A one-dimensional complex A₂B with contact forces

The real line holds two bosons A of mass 2 and charge −1 and one particle B of mass 9 and charge 6. H = Σpᵢ²/2mᵢ + Σgᵢⱼδ(xᵢ − xⱼ) over three pairs (ħ = 1), with the charges' products g(AA) = 1 and g(AB) = −6. Is A₂B stable, and where is the bottom E of its spectrum?

Decimal bounds, including those on the margin of stability, are rounded outwards (lower ones down, upper ones up). Percentages come from the printed bounds.

A pair of reduced mass μ has the cusp exp(−κ|x|), with κ = −μg: κ(AA) = −1 × 1 = −1 and κ(AB) = 6 × 18/11 = 108/11. So AB is bound at −½ × 108/11 × 6 = −324/11.

Hall–Post: the internal kinetic energy is the sum of the pairs' relative ones with weights (mᵢ + mⱼ)/13, and each weight divides that pair's energy. Dropping the AA repulsion leaves E ≥ −2 × (324/11)/(11/13) = −8424/121 ≥ −69.6199.

Barta: E is at least the least Hψ/ψ of any positive ψ. The product ψ of the three cusps cancels every δ, and decays in each gap at the rate a = Σκ of the pairs spanning it. With vᵢ = −∂ᵢ ln ψ/mᵢ, the two orderings up to reflection have
ordering | a | v | Hψ/ψ = −Σ½mv² | probability
AAB | 97/11, 216/11 | −97/22, −119/22, 24/11 | −9409/484 − 14161/484 − 2592/121 = −16969/242 | 97/205
ABA | 97/11, 97/11 | −97/22, 0, 97/22 | −9409/484 − 9409/484 = −9409/242 | 108/205
The least value, in AAB, proves E ≥ −16969/242 ≥ −70.1199. The probabilities go as 1/Πa, halved for ABA with no separate mirror image, and averaging gives E ≤ −48403/902 ≤ −53.6618.

The v need not be a gradient. Squaring ∂ᵢ + mᵢvᵢ proves E ≥ −max Σ½mv² whenever the separation speeds of two neighbours, before and after their exchange, add up to at least −2g: −2 for AA and 12 for AB. The optimum rounds to this, with v reversed and negated in mirror images.
ordering | v | Σ½mv²
AAB | −3.83, −4.83, 1.93 | 54.75985
ABA | −5.24, 0, 5.24 | 54.9152
In AAB, for instance, AA has 2 × (−1) = −2 and AB has 6.76 + 5.24 = 12 with ABA. Hence E ≥ −54.9152.

For an upper bound, let the rate in a gap depend freely on the two groups that it separates: a = 9.4 for A–AB and 18.8 for B–A₂.
ordering | probability | v | Σ½mv² | contacts Σga
AAB | 0.5000 | −4.7, −4.7, 94/45 | 63.82 | 9.4 − 112.8 = −103.4
ABA | 0.5000 | −4.7, 0, 4.7 | 44.18 | −56.4 − 56.4 = −112.8
The unrounded entries give E ≤ −54.1022, and sums of 3, 8 and 24 such functions, with identical particles told apart and then symmetrized, give −54.3055, −54.3557 and −54.3662 (0.59 s).

Against E ≤ −54.3662, relative gaps are 28% for Hall–Post, 29% for Barta and 0.85% for the unrounded v, whose bound is −54.8302 (6 ms). Dropping the AA repulsion lowers that to −59.405. Uncertified, the optimum's multipliers (and the trial state) give probability 0.547 (0.518) to AAB and 0.453 (0.482) to ABA, while ⟨δ⟩ is 4.20 (4.54) for AA and 9.49 (9.44) for AB.

Thresholds are −324/11 for A + AB and 0 for B + A₂. So A₂B is stable, by at least 24.9116 and at most 25.3757, against A + AB.